Dicke model of 4 + 10 qubits with a diamagnetic term

Qubits with Pauli matrices X, Y, Z form groups of N = 4 and 10, and Σₛ sums over group s. They couple to an untruncated mode through q = a + a† and yₛ = ΣₛXᵢ/√Nₛ. In units of a's quantum,
H = a†a + 0.5Σ₁Zᵢ + 0.75Σ₂Zᵢ + 0.25q² + 0.5qy₁ + 0.4qy₂.
Enclose the ground energy E over all spin sectors, and ⟨q²⟩.

Bounds and percentage ranges are rounded outwards (lower ends down, upper ends up), and product states' energies are rounded up. Gaps and percentage errors come from the printed numbers.

With |A|² = A†A, a†a = |a − a†|²/4 + q²/4 − 1/2, so the commuting coordinates x = (q, y₁, y₂) have the potential xᵀKx/4, with K = [2, 1, 0.8; 1, 0, 0; 0.8, 0, 0]. The qubits' splittings are Δ = 1, 1.5. If each group were an oscillator (Holstein–Primakoff), the squared frequencies would be the eigenvalues of diag(1, 1, 1.5)(K + diag(0, 1, 1.5)), so z³ − 5.25z² + 6.79z − 1.29 = 0 and z ≈ 0.229, 1.70, 3.32. The unrounded roots estimate E as (Σ√z − 3.5)/2 − 9.5 ≈ −9.4479. A product state with ⟨X⟩ = 0, 0, and each mode in its best Gaussian state, gives E ≤ −9.2928. Ritz's method on 1705 permutation-symmetric states about it gives E ≤ −9.4373, a gain of C ≈ 0.145.

From below, subtract |A|²/4 for one operator A on each mode and each qubit, as if the ground state were a Gaussian in x.
For a: A = (a − a†) + 1.29q + 0.472y₁ + 0.301y₂. Its commutator leaves (1.29 − 1)/2 = 0.145.
For a qubit of group 1: A = −icY + 1.048(X − y₁/√4) + (0.447q + 0.931y₁ − 0.057y₂)/√4. Its own X has the weight 1.048 + (0.931 − 1.048)/4 = 1.01875, so c = 1/1.01875 ≈ 0.98160 makes the commutator supply 0.5Z. In the sum over the group, Σ(X − y/√N)² = N − y² and its cross terms cancel, so the group costs 4(c² + 1.048²)/4 ≤ 2.0619.
For a qubit of group 2: A = −icY + 1.233(X − y₂/√10) + (0.365q − 0.074y₁ + 1.193y₂)/√10. Its own X has the weight 1.233 + (1.193 − 1.233)/10 = 1.229, so c = 1.5/1.229 ≈ 1.2205045, and the cost is 10(c² + 1.233²)/4 ≤ 7.5249.
Let W's rows be the linear forms in x that end each A. What is left of K is
K + diag(0, 1.048², 1.233²) − WᵀW = [0.002866, 0.001973, 0.001744; 0.001973, 0.003283, −0.000723; 0.001744, −0.000723, 0.00319].
That is positive semidefinite, with the nonzero pivots 0.0029, 0.0019, 2.1e-4, so E ≥ 0.145 − 2.0619 − 7.5249 = −9.4418.

With more digits, and with parts of W left out:
restriction | lower bound | gap/C | time
no x in the mode's A (adiabatic) | −10.001 | 3.9 | 20 ms
W diagonal | −10.309 | 6.0 | 10 ms
no q in the qubits' A | −9.543 | 0.73 | 10 ms
no y in the mode's A | −9.599 | 1.1 | 10 ms
no restriction | −9.4399 | 0.018 | 20 ms
The oscillator estimate is too low by 5.5% to 7.4% of C.

Re-optimized squares give H + 0.05q² ≥ −9.3903 and H − 0.05q² ≥ −9.4962. Subtracting E ≤ −9.4373 and dividing shows 0.94 ≤ ⟨q²⟩ ≤ 1.178 in the ground state, where a's vacuum has 1.

With one thing changed, and C taken afresh in each row:
change | product state's ⟨X⟩ | its energy | oscillator estimate | E | gap/C
mode–qubit couplings × 0.25 | 0, 0 | −9.2928932 | −9.2999950 | [−9.2999866, −9.2999839] | 3.8e-4
× 0.5 | 0, 0 | −9.292893 | −9.322613 | [−9.322444, −9.322398] | 0.0016
× 0.75 | 0, 0 | −9.29289 | −9.36597 | [−9.36475, −9.36439] | 0.0050
× 1.5 | 0.856, 0.488 | −9.815 | unstable | [−10.099, −9.973] | 0.80
× 2 | 0.97, 0.801 | −12.635 | unstable | [−12.843, −12.690] | 2.8
each N × 4 | 0, 0 | −37.79289 | −37.94791 | [−37.94559, −37.94459] | 0.0066
each N × 20 | 0, 0 | −189.79289 | −189.94791 | [−189.94743, −189.94718] | 0.0016